LiHe₂⁵⁺ as a symmetric line: a lower bound from the local energy of a Jastrow function, built term by term from a shortlist

Two electrons move around these fixed nuclei, with positions (x, y, z) in bohr:
  1: charge 3 at (0, 0, 0)
  2: charge 2 at (0, 0, 0.7)
  3: charge 2 at (0, 0, −0.7)
E is the ground-state energy. In atomic units, without the constant repulsion between the nuclei, H = −∇²/2 + V, where ∇ acts on the coordinates of both electrons, u is the distance between them, and V is 1/u plus the sum over electrons and nuclei of −(charge)/(distance). Write Δ for ∇².
A variational calculation with many Gaussians gives −18.548, a little above E (computed). The task is to prove a lower bound without a basis set.

Terms that are alike share a coefficient, and are written as sums:
  Σ is over all the nuclei
  Σ_A is over nucleus 1
  Σ_B is over nuclei 2 and 3
  Σ_K is over the pairs (1, 2) and (1, 3), 0.70 apart
  Σ_L is over the pair (2, 3), 1.4 apart
  Σ_T is over the triple (1, 2, 3)
Inside a sum, a, b and d are an electron's distances from the first, second and third nucleus. So |∇a| = 1 and Δa = 2/a, and c = ∇a·∇b is the cosine of the angle between the directions to the two nuclei. Also r² = x² + y² + z². A term for one electron stands for its sum over both.
Terms for both electrons depend on u and, inside a sum, on the electrons' distances a₁ and a₂ from the nucleus, on Hylleraas's coordinates s = a₁ + a₂ and t = a₁ − a₂, and on the scalar product h of their positions measured from it. In those terms p = a₁a₂, and c is instead h/p, the cosine of the angle between the electrons. Then
  |∇s|² = 2, |∇t|² = 2, |∇u|² = 2, |∇h|² = (s² + t²)/2, ∇s·∇t = 0, ∇s·∇u = s(1 − c)/u, ∇s·∇h = sc, ∇t·∇u = t(1 + c)/u, ∇t·∇h = −tc, ∇u·∇h = −u, Δs = 2s/p, Δt = −2t/p, Δu = 4/u, Δh = 0.
They may also use w = z/(0.2 + r²), with a subscript for the electron.

The local energy of φ = exp(−S) is
  W = Hφ/φ = V + ΔS/2 − |∇S|²/2.
For any state ψ, integration by parts gives ⟨ψ|H − W|ψ⟩ = ∫|∇ψ − ψ∇φ/φ|²/2 ≥ 0, so E ≥ inf W (Barta's inequality). Here S must be finite inside the region. It may have cusps, but no kink across a surface, which would add a delta function to W. W is concave in the coefficients of S, so optimizing them is a convex problem with one constraint for each configuration, and only a few constraints are active. Adding a multiple of f to S changes W at the rate Δf/2 − ∇S·∇f. It can raise the best bound by at most its coefficient times the sum of these rates, weighted by the active constraints' Lagrange multipliers. Limits are for ε → 0⁺. Where W diverges, the constraint is that its leading coefficient is not negative, and the rates are those of that coefficient. The rates use the printed coefficients. Multipliers and optimized values are only computed. The multipliers add up to 1, apart from those where W diverges, and negligible ones are left out. “Proved” means that W ≥ the bound was verified for all configurations by interval arithmetic on boxes, with 1/r as a coordinate far away, and with each pole bounded through its coefficient. In six dimensions that is costly, so only the last S is proved. To keep it affordable, the optimization holds the coefficient of each pole at a nucleus above 0.036, and that of 1/u above 0.15. The proved bound is rounded down, and the gaps and the final percentage come from the printed energies.

Start with S = α Σ_A(a) + β Σ_B(a), a product of orbitals on all the nuclei. W's poles at the nuclei must not be negative, so α ≥ 3 and β ≥ 2. But far away all the ∇a are parallel, so |∇S|² tends to at least 98, and the best bound is only −49. S needs each cusp only near its own nucleus.

The first new term comes from a scan of logarithms and reciprocals of sums over the nuclei, with constants sized from the charges and the variational calculation. Every candidate in turn is added, with all the coefficients roughly optimized, and one is picked by how much of the gap to the computed E it closes, with a penalty for its length. The other candidates shown are sampled afterwards, favouring those that gain, but leaving out any that beat it or nearly tie.

Round 1. About 70 candidates are tried for a term γf, including these:
  f = ln(5 Σ_A(exp(−1.5a)) + Σ_B(exp(−1.5a))).
  f = ln(Σ(exp(−2.5a))), for which, with m for the sum, ∇m = Σ((−2.5 exp(−2.5a))∇a), Δm = Σ((6.25 − 5/a) exp(−2.5a)) and Δf = Δm/m − |∇m|²/m².
  f = ln(Σ(1/(0.5 + a²))), for which, with m for the sum, ∇m = Σ((−2a/(0.5 + a²)²)∇a), Δm = Σ(8a²/(0.5 + a²)³ − 6/(0.5 + a²)²) and Δf = Δm/m − |∇m|²/m².
With all the coefficients optimized again:
  f | best γ | bound
  ln(5 Σ_A(exp(−1.5a)) + Σ_B(exp(−1.5a))) | −4.0 | −19.5
  ln(Σ(exp(−2.5a))) | −0.91 | −20.2
  ln(Σ(1/(0.5 + a²))) | no gain (meaning under about 1% of what is left to gain)
Keep ln(5 Σ_A(exp(−1.5a)) + Σ_B(exp(−1.5a))), so that S = α Σ_A(a) + β Σ_B(a) + γ ln(5 Σ_A(exp(−1.5a)) + Σ_B(exp(−1.5a))).
Refined further, the optimum has γ ≈ −4.02, β ≈ 0.0186 and α ≈ −2.25, and before rounding gives inf W ≈ −19.55 (computed), which leaves a gap of 1.0 to the computed E.
At the optimum, the active constraints are:
  (1) electron 1 at (0.185, 0.002, −0.063), 0.20 from nucleus 1; electron 2 at (−0.277, 0, 0.704), 0.28 from nucleus 2; u ≈ 0.90: multiplier 0.58
  (2) electron 1 at (−0.37, 0, 0), 0.37 from nucleus 1; electron 2 at (0.37, 0, 0), 0.37 from nucleus 1; u ≈ 0.74: multiplier 0.42
  (3) electron 1 at (ε, 0, 0), on nucleus 1; electron 2 at (−0.5, 0, 3.8), 3.1 from nucleus 2; u ≈ 3.8: εW → α − 1.32γ − 3 (to three digits), multiplier 0.063

Later terms often gain nothing until others are there, so a larger search, which is not shown, first makes a shortlist. From about 260 simple terms, sized in the same way, it adds many to S, picking each to reduce the mean square of W's shortfall below a goal near the computed E. It then drops the least useful of them until nine are left, and repeats the adding and dropping twice more.
The later rounds go back to the S of round 1, and only decide in what order to add these terms, and when to stop. Each optimizes roughly with every unused one, then fully with the three that look best, and keeps the best of those. Their pairs are tried too, and the best pair is kept instead if it does clearly better and none of the three gains much alone. Only then are the pairs shown, without near-ties. A few other terms are drawn at random for comparison. They are never kept, and are left out if they nearly tie with the best of the three, or beat it.

Round 2. The shortlist has nine candidates for a term δf, and these look best:
  f = ln(0.5 + u), Δf = 4/(u(0.5 + u)) − 2/(0.5 + u)².
  f = Σ_A(u²/(1 + s)), Δf = Σ_A(12/(1 + s) − 4s(1 − c)/(1 + s)² − 2su²/(p(1 + s)²) + 4u²/(1 + s)³).
  f = 1/Σ(a), for which, with m for the sum, ∇m = Σ((1)∇a), Δm = Σ(2/a) and Δf = 2|∇m|²/m³ − Δm/m².
Others, for comparison:
  f = Σ(t²/(0.3 + s + u)²), Δf = Σ(4/(0.3 + s + u)² − 4t²/(p(0.3 + s + u)²) − 8t²(2 + c)/(u(0.3 + s + u)³) − 4st²/(p(0.3 + s + u)³) + 12st²(1 − c)/(u(0.3 + s + u)⁴) + 24t²/(0.3 + s + u)⁴).
  f = Σ_B(t²/(0.3 + s + u)), Δf = Σ_B(4/(0.3 + s + u) − 4t²/(p(0.3 + s + u)) − 4t²(2 + c)/(u(0.3 + s + u)²) − 2st²/(p(0.3 + s + u)²) + 4st²(1 − c)/(u(0.3 + s + u)³) + 8t²/(0.3 + s + u)³).
  f = Σ_K(ln(0.1 + ab)), Δf = Σ_K(2a/(b(0.1 + ab)) + 2b/(a(0.1 + ab)) + 2c/(0.1 + ab) − a²/(0.1 + ab)² − b²/(0.1 + ab)² − 2abc/(0.1 + ab)²).
  f = ln(1.5 Σ_A(exp(−4a)) + Σ_B(exp(−4a))).
With all the coefficients optimized again:
  f | rates at (1), (2), (3) | weighted sum | best δ | bound
  ln(0.5 + u) | −2.7, −3.7, 0 | −3.1 | −0.14 | −19.22
  Σ_A(u²/(1 + s)) | −2.5, −2.6, −0.63 | −2.6 | −0.098 | −19.39
  1/Σ(a) | 0.027, 1.5, −0.51 | 0.61 | 0.24 | −19.45
  Σ(t²/(0.3 + s + u)²) | 0.11, 1.2, −0.18 | 0.56 | no gain
  Σ_B(t²/(0.3 + s + u)) | −0.46, 1.5, 0 | 0.36 | no gain
  Σ_K(ln(0.1 + ab)) | −0.67, −14, 14 | −5.4 | no gain
  ln(1.5 Σ_A(exp(−4a)) + Σ_B(exp(−4a))) | −6.9, 7.0, −3.7 | −1.3 | −0.054 | −19.50
Keep ln(0.5 + u), so that S = α Σ_A(a) + β Σ_B(a) + γ ln(5 Σ_A(exp(−1.5a)) + Σ_B(exp(−1.5a))) + δ ln(0.5 + u).
Refined further, the optimum has δ ≈ −0.142, γ ≈ −4.34, β ≈ −0.0426 and α ≈ −2.58, and before rounding gives inf W ≈ −19.22 (computed), which leaves a gap of 0.67.
At the optimum, the active constraints are:
  (1) electron 1 at (0.22, 0, −0.02), 0.22 from nucleus 1; electron 2 at (0.32, 0, 0.66), 0.32 from nucleus 2; u ≈ 0.69: multiplier 0.92
  (2) electron 1 at (−0.4, 0, 0), 0.40 from nucleus 1; electron 2 at (0.4, 0, 0), 0.40 from nucleus 1; u ≈ 0.80: multiplier 0.08

Round 3. The shortlist has eight candidates for a term ηf, and these look best:
  f = ln(Σ(1/(0.2 + a))), for which, with m for the sum, ∇m = Σ((−1/(0.2 + a)²)∇a), Δm = Σ(2/(0.2 + a)³ − 2/(a(0.2 + a)²)) and Δf = Δm/m − |∇m|²/m².
  f = Σ_A(u²/(1 + s)).
  f = ln(1.5 Σ_A(exp(−2.5a)) + Σ_B(exp(−2.5a))).
Others, for comparison:
  f = ln(0.2 Σ_A(exp(−4a)) + Σ_B(exp(−4a))).
  f = ln(10 Σ_A(exp(−6a)) + Σ_B(exp(−6a))).
  f = Σ(t²/((1 + s)²(1 + u))), Δf = Σ(4/((1 + s)²(1 + u)) − 4t²/(p(1 + s)²(1 + u)) − 4t²(2 + c)/(u(1 + s)²(1 + u)²) + 4t²/((1 + s)²(1 + u)³) − 4st²/(p(1 + s)³(1 + u)) + 4st²(1 − c)/(u(1 + s)³(1 + u)²) + 12t²/((1 + s)⁴(1 + u))).
With all the coefficients optimized again:
  f | rates at (1), (2) | weighted sum | best η | bound
  ln(Σ(1/(0.2 + a))) | 2.0, 4.0 | 2.2 | 0.049 | −19.13
  Σ_A(u²/(1 + s)) | 1.7, −2.8 | 1.3 | 0.069 | −19.14
  ln(1.5 Σ_A(exp(−2.5a)) + Σ_B(exp(−2.5a))) | −0.67, 4.8 | −0.23 | −0.42 | −19.12
  ln(0.2 Σ_A(exp(−4a)) + Σ_B(exp(−4a))) | −0.50, 13 | 0.58 | no gain
  ln(10 Σ_A(exp(−6a)) + Σ_B(exp(−6a))) | −0.85, 8.9 | −0.07 | no gain
  Σ(t²/((1 + s)²(1 + u))) | −0.055, 0.67 | 0.003 | no gain
Keep ln(1.5 Σ_A(exp(−2.5a)) + Σ_B(exp(−2.5a))), so that S = α Σ_A(a) + β Σ_B(a) + γ ln(5 Σ_A(exp(−1.5a)) + Σ_B(exp(−1.5a))) + δ ln(0.5 + u) + η ln(1.5 Σ_A(exp(−2.5a)) + Σ_B(exp(−2.5a))).
Refined further, the optimum has η ≈ −0.43, δ ≈ −0.17, γ ≈ −2.25, β ≈ 0.0298 and α ≈ −0.715, and before rounding gives inf W ≈ −19.12 (computed), which leaves a gap of 0.57.
At the optimum, the active constraints are:
  (1) electron 1 at (0.19, 0, 0.07), 0.20 from nucleus 1; electron 2 at (0.23, 0, 0.73), 0.23 from nucleus 2; u ≈ 0.66: multiplier 0.38
  (2) electron 1 at (0.34, 0, −0.22), 0.40 from nucleus 1; electron 2 at (−0.34, 0, 0.22), 0.40 from nucleus 1; u ≈ 0.81: multiplier 0.33
  (3) electron 1 at (0.18, 0, 0), 0.18 from nucleus 1; electron 2 at (0.76, 0, 0.01), 0.76 from nucleus 1; u ≈ 0.58: multiplier 0.29

Round 4. The shortlist has seven candidates for a term ζf, and these look best:
  f = Σ_A(u²/(1 + s)).
  f = Σ_T(abd/(a + b + d)²).
  f = 1/Σ(a).
Others, for comparison:
  f = Σ_B(1/(1 + s)), Δf = Σ_B(4/(1 + s)³ − 2s/(p(1 + s)²)).
  f = ln(0.03 Σ_A(exp(−3a)) + Σ_B(exp(−3a))).
With all the coefficients optimized again:
  f | rates at (1), (2), (3) | weighted sum | best ζ | bound
  Σ_A(u²/(1 + s)) | 2.3, −2.5, 3.2 | 0.98 | 0.054 | −19.079
  Σ_T(abd/(a + b + d)²) | 0.17, −0.32, −0.15 | −0.085 | −0.63 | −19.094
  1/Σ(a) | 0.068, 1.1, 0.14 | 0.43 | 0.13 | −19.085
  Σ_B(1/(1 + s)) | −0.40, 0.21, 0.43 | 0.042 | no gain
  ln(0.03 Σ_A(exp(−3a)) + Σ_B(exp(−3a))) | −3.4, 1.9, 8.5 | 1.8 | 0.025 | −19.102
Some pairs, as ζf + κg:
  f | g | best ζ, κ | bound
  1/Σ(a) | Σ_T(abd/(a + b + d)²) | 0.11, −0.22 | −19.08
  Σ_A(u²/(1 + s)) | Σ_T(abd/(a + b + d)²) | 0.044, −0.43 | −19.06
  Σ_A(u²/(1 + s)) | 1/Σ(a) | 0.062, 0.15 | −19.02
Keep Σ_A(u²/(1 + s)) and 1/Σ(a), so that S = α Σ_A(a) + β Σ_B(a) + γ ln(5 Σ_A(exp(−1.5a)) + Σ_B(exp(−1.5a))) + δ ln(0.5 + u) + η ln(1.5 Σ_A(exp(−2.5a)) + Σ_B(exp(−2.5a))) + ζ Σ_A(u²/(1 + s)) + κ/Σ(a).
Refined further, the optimum has κ ≈ 0.156, ζ ≈ 0.0609, η ≈ −0.337, δ ≈ −0.213, γ ≈ −2.67, β ≈ 0.0294 and α ≈ −1.01, and before rounding gives inf W ≈ −19.02 (computed), which leaves a gap of 0.47.
At the optimum, the active constraints are:
  (1) electron 1 at (0.17, 0, 0), 0.17 from nucleus 1; electron 2 at (0.84, 0, 0), 0.84 from nucleus 1; u ≈ 0.67: multiplier 0.41
  (2) electron 1 at (0.15, 0, −0.24), 0.28 from nucleus 1; electron 2 at (−0.27, 0, 0.77), 0.28 from nucleus 2; u ≈ 1.1: multiplier 0.29
  (3) electron 1 at (0.32, 0, −0.3), 0.44 from nucleus 1; electron 2 at (−0.32, 0, 0.3), 0.44 from nucleus 1; u ≈ 0.88: multiplier 0.21
  (4) electron 1 at (0.1, 0, 0.13), 0.16 from nucleus 1; electron 2 at (0.18, 0, 0.64), 0.19 from nucleus 2; u ≈ 0.52: multiplier 0.09
  (5) electron 1 at (0.23, 0, 0), 0.23 from nucleus 1; electron 2 at (0.23 + 0.7ε, −0.1ε, 0.7ε), 0.23 from nucleus 1; u → 0: εW → 4.02δ + 1.01 (to three digits), multiplier 0.095

Round 5. The shortlist has five candidates for a term νf, and these look best:
  f = Σ_T(abd/(a + b + d)²).
  f = Σ(t²/((0.5 + s)(0.5 + u))).
  f = ln(Σ(1/(0.2 + a))).
Others, for comparison:
  f = Σ_B(u²/(1 + s + u)²), Δf = Σ_B(12/(1 + s + u)² − 8s(1 − c)/(1 + s + u)³ − 24u/(1 + s + u)³ − 4su²/(p(1 + s + u)³) + 12su(1 − c)/(1 + s + u)⁴ + 24u²/(1 + s + u)⁴).
  f = Σ_K(ln(0.05 + ab)), Δf = Σ_K(2a/(b(0.05 + ab)) + 2b/(a(0.05 + ab)) + 2c/(0.05 + ab) − a²/(0.05 + ab)² − b²/(0.05 + ab)² − 2abc/(0.05 + ab)²).
  f = Σ_K(ln(a² + b²)), Δf = Σ_K(12/(a² + b²) − 4a²/(a² + b²)² − 4b²/(a² + b²)² − 8abc/(a² + b²)²).
  f = z²/(0.05 + r²), Δf = 2/(0.05 + r²) − 14z²/(0.05 + r²)² + 8r²z²/(0.05 + r²)³.
With all the coefficients optimized again:
  f | rates at (1), (2), (3), (4), (5) | weighted sum | best ν | bound
  Σ_T(abd/(a + b + d)²) | −0.10, −0.058, −0.24, 0.61, 0 | −0.053 | no gain
  Σ(t²/((0.5 + s)(0.5 + u))) | −4.2, −1.4, 0.78, −3.0, 0 | −2.2 | −0.056 | −18.99
  ln(Σ(1/(0.2 + a))) | 1.2, 1.6, 2.4, −4.2, 0 | 1.1 | no gain
  Σ_B(u²/(1 + s + u)²) | 0.66, −0.85, −0.69, 0.88, 0 | −0.042 | no gain
  Σ_K(ln(0.05 + ab)) | −4.6, −8.2, −11, 13, 0 | −5.4 | −0.0012 | −19.02
  Σ_K(ln(a² + b²)) | −3.7, 5.4, −0.44, 14, 0 | 1.2 | no gain
  z²/(0.05 + r²) | 14, −12, −2.9, −11, 0 | 0.66 | no gain
Some pairs, as νf + τg:
  f | g | best ν, τ | bound
  Σ(t²/((0.5 + s)(0.5 + u))) | Σ_T(abd/(a + b + d)²) | −0.067, −0.62 | −18.95
  Σ(t²/((0.5 + s)(0.5 + u))) | ln(Σ(1/(0.2 + a))) | −0.058, 0.019 | −18.98
  ln(Σ(1/(0.2 + a))) | Σ_T(abd/(a + b + d)²) | 0.0083, 0.023 | −19.02
Keep Σ(t²/((0.5 + s)(0.5 + u))) and Σ_T(abd/(a + b + d)²), so that S = α Σ_A(a) + β Σ_B(a) + γ ln(5 Σ_A(exp(−1.5a)) + Σ_B(exp(−1.5a))) + δ ln(0.5 + u) + η ln(1.5 Σ_A(exp(−2.5a)) + Σ_B(exp(−2.5a))) + ζ Σ_A(u²/(1 + s)) + κ/Σ(a) + ν Σ(t²/((0.5 + s)(0.5 + u))) + τ Σ_T(abd/(a + b + d)²).
Refined further, the optimum has τ ≈ −0.626, ν ≈ −0.0685, κ ≈ 0.347, ζ ≈ −0.000371, η ≈ −0.321, δ ≈ −0.172, γ ≈ −3.12, β ≈ 0.00458 and α ≈ −1.38, and before rounding gives inf W ≈ −18.95 (computed), which leaves a gap of 0.40.
At the optimum, the active constraints with the largest multipliers, apart from those where W diverges, are:
  (1) electron 1 at (0.49, 0, −0.09), 0.50 from nucleus 1; electron 2 at (−0.49, 0, 0.09), 0.50 from nucleus 1; u ≈ 1.0: multiplier 0.47
  (2) electron 1 at (0.08, 0, 0.16), 0.18 from nucleus 1; electron 2 at (0.31, 0, 0.66), 0.31 from nucleus 2; u ≈ 0.55: multiplier 0.42
  (3) electron 1 at (0.22, 0, 0), 0.22 from nucleus 1; electron 2 at (1.18, 0, 0), 1.2 from nucleus 1; u ≈ 0.96: multiplier 0.07
  (4) electron 1 at (0, 0, 0.55), 0.15 from nucleus 2; electron 2 at (0, 0, 0.16), 0.16 from nucleus 1; u ≈ 0.39: multiplier 0.04

Round 6. The shortlist has three candidates for a term ξf:
  f = (w₁ − w₂)²/(0.5 + u).
  f = ln(Σ(1/(0.2 + a))).
  f = Σ(t²/(0.3 + s)²), Δf = Σ(4/(0.3 + s)² − 4t²/(p(0.3 + s)²) − 4st²/(p(0.3 + s)³) + 12t²/(0.3 + s)⁴).
Others, for comparison:
  f = ln(Σ(exp(−6a))), for which, with m for the sum, ∇m = Σ((−6 exp(−6a))∇a), Δm = Σ((36 − 12/a) exp(−6a)) and Δf = Δm/m − |∇m|²/m².
  f = Σ_B(u²/(2 + s)²), Δf = Σ_B(12/(2 + s)² − 8s(1 − c)/(2 + s)³ − 4su²/(p(2 + s)³) + 12u²/(2 + s)⁴).
  f = Σ(u/(1 + s)), Δf = Σ(4/(u(1 + s)) − 2s(1 − c)/(u(1 + s)²) − 2su/(p(1 + s)²) + 4u/(1 + s)³).
  f = Σ_K((a − b)⁴), Δf = Σ_K(8(a − b)³/a − 8(a − b)³/b + 24(1 − c)(a − b)²).
With all the coefficients optimized again:
  f | best ξ | bound
  (w₁ − w₂)²/(0.5 + u) | 0.0041 | −18.92
  ln(Σ(1/(0.2 + a))) | −0.092 | −18.92
  Σ(t²/(0.3 + s)²) | 0.11 | −18.85
  ln(Σ(exp(−6a))) | no gain
  Σ_B(u²/(2 + s)²) | no gain
  Σ(u/(1 + s)) | 0.039 | −18.95
  Σ_K((a − b)⁴) | no gain
Keep Σ(t²/(0.3 + s)²), so that S = α Σ_A(a) + β Σ_B(a) + γ ln(5 Σ_A(exp(−1.5a)) + Σ_B(exp(−1.5a))) + δ ln(0.5 + u) + η ln(1.5 Σ_A(exp(−2.5a)) + Σ_B(exp(−2.5a))) + ζ Σ_A(u²/(1 + s)) + κ/Σ(a) + ν Σ(t²/((0.5 + s)(0.5 + u))) + τ Σ_T(abd/(a + b + d)²) + ξ Σ(t²/(0.3 + s)²).
Refined further, the optimum has ξ ≈ 0.11, τ ≈ −0.0899, ν ≈ −0.168, κ ≈ 0.318, ζ ≈ −0.00255, η ≈ −0.117, δ ≈ −0.213, γ ≈ −3.85, β ≈ −0.0164 and α ≈ −1.99, and before rounding gives inf W ≈ −18.85 (computed), which leaves a gap of 0.30.
At the optimum, the active constraints with the largest multipliers, apart from those where W diverges, are:
  (1) electron 1 at (0.05, 0.24, 0.08), 0.26 from nucleus 1; electron 2 at (0.56, 0, 0.7), 0.56 from nucleus 2; u ≈ 0.84: multiplier 0.33
  (2) electron 1 at (−0.47, 0, 0), 0.47 from nucleus 1; electron 2 at (0.47, 0, 0), 0.47 from nucleus 1; u ≈ 0.94: multiplier 0.32
  (3) electron 1 at (0.015, 0, 0.185), 0.19 from nucleus 1; electron 2 at (0.251, 0, 0.566), 0.28 from nucleus 2; u ≈ 0.45: multiplier 0.32
  (4) electron 1 at (−0.24, 0, 0), 0.24 from nucleus 1; electron 2 at (1.73, 0, 0), 1.7 from nucleus 1; u ≈ 2.0: multiplier 0.03

Round 7. The shortlist has two candidates for a term θf:
  f = ln(Σ(1/(0.2 + a))).
  f = (w₁ − w₂)²/(0.5 + u).
Others, for comparison:
  f = z²/√(0.1 + r²), Δf = −7z²/((0.1 + r²)√(0.1 + r²)) + 3r²z²/((0.1 + r²)²√(0.1 + r²)) + 2/√(0.1 + r²).
  f = Σ_L(1/(0.05 + ab)), Δf = Σ_L(−2a/(b(0.05 + ab)²) − 2b/(a(0.05 + ab)²) − 2c/(0.05 + ab)² + 2a²/(0.05 + ab)³ + 2b²/(0.05 + ab)³ + 4abc/(0.05 + ab)³).
  f = Σ_B(u²/(1 + s + u)²).
With all the coefficients optimized again:
  f | best θ | bound
  ln(Σ(1/(0.2 + a))) | −0.10 | −18.80
  (w₁ − w₂)²/(0.5 + u) | 0.0053 | −18.81
  z²/√(0.1 + r²) | no gain
  Σ_L(1/(0.05 + ab)) | −0.00050 | −18.83
  Σ_B(u²/(1 + s + u)²) | no gain
Keep ln(Σ(1/(0.2 + a))), so that S = α Σ_A(a) + β Σ_B(a) + γ ln(5 Σ_A(exp(−1.5a)) + Σ_B(exp(−1.5a))) + δ ln(0.5 + u) + η ln(1.5 Σ_A(exp(−2.5a)) + Σ_B(exp(−2.5a))) + ζ Σ_A(u²/(1 + s)) + κ/Σ(a) + ν Σ(t²/((0.5 + s)(0.5 + u))) + τ Σ_T(abd/(a + b + d)²) + ξ Σ(t²/(0.3 + s)²) + θ ln(Σ(1/(0.2 + a))).
Refined further, the optimum has θ ≈ −0.1, ξ ≈ 0.142, τ ≈ −1.52, ν ≈ −0.205, κ ≈ 0.392, ζ ≈ −0.014, η ≈ −0.449, δ ≈ −0.213, γ ≈ −2.52, β ≈ 0.0347 and α ≈ −0.831, and before rounding gives inf W ≈ −18.795 (computed), which leaves a gap of 0.25.
At the optimum, the active constraints with the largest multipliers, apart from those where W diverges, are:
  (1) electron 1 at (−0.11, 0.5, −0.22), 0.56 from nucleus 1; electron 2 at (0.51, 0, 0.22), 0.56 from nucleus 1; u ≈ 0.91: multiplier 0.33
  (2) electron 1 at (−0.02, 0.1, 0.14), 0.17 from nucleus 1; electron 2 at (0.39, 0, 0.5), 0.44 from nucleus 2; u ≈ 0.55: multiplier 0.29
  (3) electron 1 at (−0.06, 0.19, 0), 0.20 from nucleus 1; electron 2 at (0.97, 0, 0), 0.97 from nucleus 1; u ≈ 1.0: multiplier 0.21
  (4) electron 1 at (−0.15, 0, 0.65), 0.16 from nucleus 2; electron 2 at (0.12, 0, 0.12), 0.17 from nucleus 1; u ≈ 0.59: multiplier 0.17

Round 8. The shortlist has one candidate for a term ωf:
  f = (w₁ − w₂)²/(0.5 + u).
Another, for comparison:
  f = Σ_L(ln(0.05 + (a − b)²)), Δf = Σ_L(4(a − b)/(a(0.05 + (a − b)²)) − 4(a − b)/(b(0.05 + (a − b)²)) + 4(1 − c)/(0.05 + (a − b)²) + 8(a − b)²(c − 1)/(0.05 + (a − b)²)²).
With all the coefficients optimized again:
  f | best ω | bound
  (w₁ − w₂)²/(0.5 + u) | 0.0069 | −18.733
  Σ_L(ln(0.05 + (a − b)²)) | no gain
Keep (w₁ − w₂)²/(0.5 + u), so that S = α Σ_A(a) + β Σ_B(a) + γ ln(5 Σ_A(exp(−1.5a)) + Σ_B(exp(−1.5a))) + δ ln(0.5 + u) + η ln(1.5 Σ_A(exp(−2.5a)) + Σ_B(exp(−2.5a))) + ζ Σ_A(u²/(1 + s)) + κ/Σ(a) + ν Σ(t²/((0.5 + s)(0.5 + u))) + τ Σ_T(abd/(a + b + d)²) + ξ Σ(t²/(0.3 + s)²) + θ ln(Σ(1/(0.2 + a))) + ω(w₁ − w₂)²/(0.5 + u).
Refined further, the optimum has ω ≈ 0.0069, θ ≈ −0.136, ξ ≈ 0.12, τ ≈ −2.19, ν ≈ −0.221, κ ≈ 0.429, ζ ≈ −0.0203, η ≈ −0.504, δ ≈ −0.213, γ ≈ −2.34, β ≈ 0.0727 and α ≈ −0.701, and before rounding gives inf W ≈ −18.733 (computed), which leaves a gap of 0.19.

With the coefficients rounded one at a time, optimizing the rest again, and with room left for the interval arithmetic,
  S = −0.744 Σ_A(a) + 0.067 Σ_B(a) − 2.39 ln(5 Σ_A(exp(−1.5a)) + Σ_B(exp(−1.5a))) − 0.212 ln(0.5 + u) − 0.5 ln(1.5 Σ_A(exp(−2.5a)) + Σ_B(exp(−2.5a))) − 0.02 Σ_A(u²/(1 + s)) + 0.44/Σ(a) − 0.22 Σ(t²/((0.5 + s)(0.5 + u))) − 2.3 Σ_T(abd/(a + b + d)²) + 0.12 Σ(t²/(0.3 + s)²) − 0.14 ln(Σ(1/(0.2 + a))) + 0.007(w₁ − w₂)²/(0.5 + u)
is proved to give E ≥ −18.75. Without the electrons' repulsion the energy would be −20.41 (computed), so the bound recovers about 89% of what the repulsion adds.